Exactly solvable pieces for the mixed-spin (1/2, 1) Heisenberg model on a modulated checkerboard lattice, J = (−1/2, 1/4, 1, 1/2)

Spins 1/2 (A sites) and 1 (B sites) sit on an infinite checkerboard lattice with a periodic pattern of couplings. Its 2D cell has four sites (A1, A2, B1, B2), and B1(1,0) is B1 shifted by (1,0) cells. Each cell's twelve bonds form four symmetry classes:
class 1, J₁ = −1/2: A1–B1, A1–B1(1,0), A2–B2, A2–B2(1,0) (making chains)
class 2, J₂ = 1/4: A1–A2, A1–A2(0,1) (making chains)
class 3, J₃ = 1: A1–B2, A1–B2(1,1), A2–B1, A2–B1(1,−1) (making chains)
class 4, J₄ = 1/2: B1–B2, B1–B2(0,1) (making chains)
H = Σ J Sᵢ·Sⱼ counts each bond once, with ħ = 1. Bound the ground-state energy per site, e.

Decimal bounds are rounded outwards (lower ones down, upper ones up). Gaps and percentages come from the printed numbers.

Let cₖ be the mean of ⟨S·S⟩ over class k. The classes have 1, 1/2, 1 and 1/2 bonds per site, so e = −(1/2)c₁ + (1/8)c₂ + c₃ + (1/4)c₄. An operator inequality on a small piece, averaged over its symmetry copies, constrains c₁, c₂, c₃ and c₄ in any state. Minimizing e under such constraints gives a lower bound. A piece's sites are numbered as listed, and a sum of spins shares its letter with its quantum number.

Single bonds allow −1 ≤ c₁, c₃ ≤ 1/2 for spins 1/2 and 1, −3/4 ≤ c₂ ≤ 1/4 for spins 1/2 and 1/2 and −2 ≤ c₄ ≤ 1 for spins 1 and 1, so e ≥ −59/32, with the optimum c = (1/2, −3/4, −1, −2).

Stars.
(a) On the two-arm star {A1, B2, B2(1,1)}, K = S₂+S₃ and T = S₁+K give S₁·K = (1/2)T(T+1) − (1/2)K(K+1) − 3/8, with minimum −3/2 at (K, T) = (2, 3/2) (next −1 at (1, 1/2), then 0 at (0, 1/2)). Its two bonds of class 3 give 2c₃ ≥ −3/2, which the last optimum's −2 violates.
(b) On the three-arm star {A1, A2, B2, B2(1,1)}, K = S₂+S₃+S₄ and T = S₁+K give S₁·K = (1/2)T(T+1) − (1/2)K(K+1) − 3/8, with minimum −7/4 at (K, T) = (5/2, 2) (next −5/4 at (3/2, 1), then −3/4 at (1/2, 0)). Its bonds 1–2 (class 2) and 1–3, 1–4 (class 3) give c₂ + 2c₃ ≥ −7/4, which the last optimum's −11/4 violates.
(c) On the four-arm star {B1, A2, A2(−1,1), B2, B2(0,1)}, K = S₂+S₃+S₄+S₅ and T = S₁+K give S₁·K = (1/2)T(T+1) − (1/2)K(K+1) − 1, with minimum −4 at (K, T) = (3, 2) (next −3 at (2, 1), then −2 at (1, 0)). Its bonds 1–2, 1–3 (class 3) and 1–4, 1–5 (class 4) give 2c₃ + 2c₄ ≥ −4, which the last optimum's −6 violates.
By c₁ ≤ 1/2, (a), (b) and (c), e = (1/2)(−c₁) + (1/4)(2c₃) + (1/8)(c₂ + 2c₃) + (1/8)(2c₃ + 2c₄) ≥ −1/4 − 3/8 − 7/32 − 1/2 = −43/32, now at c = (1/2, −1/4, −3/4, −5/4).

Simplices.
(d) On the triangle {A2, B1, B2}, T = S₁+S₂+S₃ gives S₁·S₂ + S₁·S₃ + S₂·S₃ = (1/2)T(T+1) − 19/8, with minimum −2 at T = 1/2 (next −1/2 at 3/2, then 2 at 5/2). Its bonds 1–3 (class 1), 1–2 (class 3) and 2–3 (class 4) give c₁ + c₃ + c₄ ≥ −2, which the last optimum's −3/2 satisfies.
They gain nothing, as c = (1/2, −1/4, −3/4, −5/4) still satisfies all 3 inequalities kept for these pieces. The others are c₁ + c₂ + c₃ ≥ −7/4, from equal weights on the triangle {A1, A2, B2}; and 2c₁ + c₂ + 2c₃ + c₄ ≥ −11/4, from equal weights on the tetrahedron {A1, A2, B1, B2}.

Complete multipartite pieces.
(e) On the square {A1, B1, A2, B2} (opposite corners first), K = S₁+S₂, L = S₃+S₄ and T = K+L give K·L = (1/2)T(T+1) − (1/2)L(L+1) − (1/2)K(K+1), with minimum −15/4 at (K, L, T) = (3/2, 3/2, 0) (next −11/4 at (3/2, 3/2, 1)). Its bonds 1–3 (class 2), 1–4, 2–3 (class 3) and 2–4 (class 4) give c₂ + 2c₃ + c₄ ≥ −15/4, which the last optimum's −3 satisfies.
They gain nothing, as c = (1/2, −1/4, −3/4, −5/4) still satisfies all 3 inequalities kept for these pieces. The others are 2c₁ + 2c₃ ≥ −3, from equal weights on the square {A1, A2, B1, B2} (opposite corners first); and 2c₁ + c₂ + c₄ ≥ −15/4, from equal weights on the square {A1, B2, A2, B1} (opposite corners first).

Pieces with weighted inner bonds gain nothing, as c = (1/2, −1/4, −3/4, −5/4) still satisfies all 154 inequalities kept for these pieces, which aren't listed here.

Trial states give upper bounds.
Put A2 and B2 down and A1 and B1 up in every cell. Then 0 of 4, 2 of 2, 4 of 4 and 2 of 2 bonds are antiparallel, so c = (1/2, −1/4, −1/2, −1) and e ≤ −33/32 = −1.03125.
On each antiparallel bond of class 3 or 4, with i up and j down, now apply exp(−2iθ SˣᵢSʸⱼ), and write s = sin θ, u = cos θ. These gates commute, and a partner of spin S shortens a site's mean spin by u^(2S). Summing 2S over a site's partners gives m = 4 (A1, A2) and 6 (B1, B2). With g = uᵐ⁻¹, a gated bond's ⟨S·S⟩ is multiplied by gᵢgⱼ + s(gᵢ + gⱼ), and any other's by u^(2S) for each partner that its ends don't share:
  c₁ = (1/2)u⁶
  c₂ = −(1/4)u⁸
  c₃ = −(1/2)u⁸ − (1/2)su³ − (1/2)su⁵
  c₄ = −u¹⁰ − 2su⁵
At s = 0.16, c ≈ (0.46257, −0.22537, −0.60266, −1.17830) and e ≤ −1.1566.

Each row keeps the pieces above it, except in the last column. Gaps run from the exact fractions above to the −1.1566 of the gated state, relative to its magnitude.
pieces added | inequalities kept for these pieces (the strongest for each left side) | e ≥ | gap | e ≥ from these and single bonds
single bonds | 8 | −1.8438 | 59% | −1.8438
stars | 27 | −1.3438 | 16% | −1.3438
simplices | 3 | −1.3438 | 16% | −1.6563
complete multipartite pieces | 3 | −1.3438 | 16% | −1.7188
pieces with weighted inner bonds | 154 | −1.3438 | 16% | −1.3617
The last column also rests on:
  −3c₁ − 3c₂ + c₃ ≥ −7/4, from weights 1 (2–3) and −3 (1–2, 1–3) on the triangle {A1, A2, B1}
  c₁ + 3c₂ + 6c₃ ≥ −19/4, from weights 3 (1–2, 1–3, 1–4) and 1 (3–4) on the tailed triangle {A1, B2(1,1), A2, B2}
  4c₁ + 6c₃ + 6c₄ ≥ −10, from weights 3 (1–2, 1–3, 1–4, 1–5) and 2 (2–3, 4–5) on the bow tie {B1, A2, B2, A2(−1,1), B2(0,1)}
  for simplices, e = (7/8)(−c₁) + (5/8)c₃ + (1/8)(c₁ + c₃ + c₄) + (1/8)(2c₁ + c₂ + 2c₃ + c₄) ≥ −7/16 − 5/8 − 1/4 − 11/32 = −53/32
  for complete multipartite pieces, e = (1/2)(−c₁) + (3/4)c₃ + (1/8)c₄ + (1/8)(c₂ + 2c₃ + c₄) ≥ −1/4 − 3/4 − 1/4 − 15/32 = −55/32
  for pieces with weighted inner bonds, e = (95/168)(−c₁) + (1/14)(−3c₁ − 3c₂ + c₃) + (19/168)(c₁ + 3c₂ + 6c₃) + (1/24)(4c₁ + 6c₃ + 6c₄) ≥ −95/336 − 1/8 − 361/672 − 5/12 = −305/224
Of the inequalities kept in all rows together, 175 aren't printed above, as no bound in the table needs them.

So −1.3438 ≤ e ≤ −1.1566. The gated state leaves slack 0.0374 in c₁ ≤ 1/2, 0.2947 in (a), 0.3193 in (b) and 0.4381 in (c). Multiplied by 1/2, 1/4, 1/8 and 1/8, that is 10.0%, 39.4%, 21.3% and 29.3% of the gap of 0.1872. With e ≤ −1.1566, single bonds and the lettered inequalities force c₁ ≥ 0.125; −0.750 ≤ c₃ ≤ −0.417; −1.583 ≤ c₄ ≤ −0.501.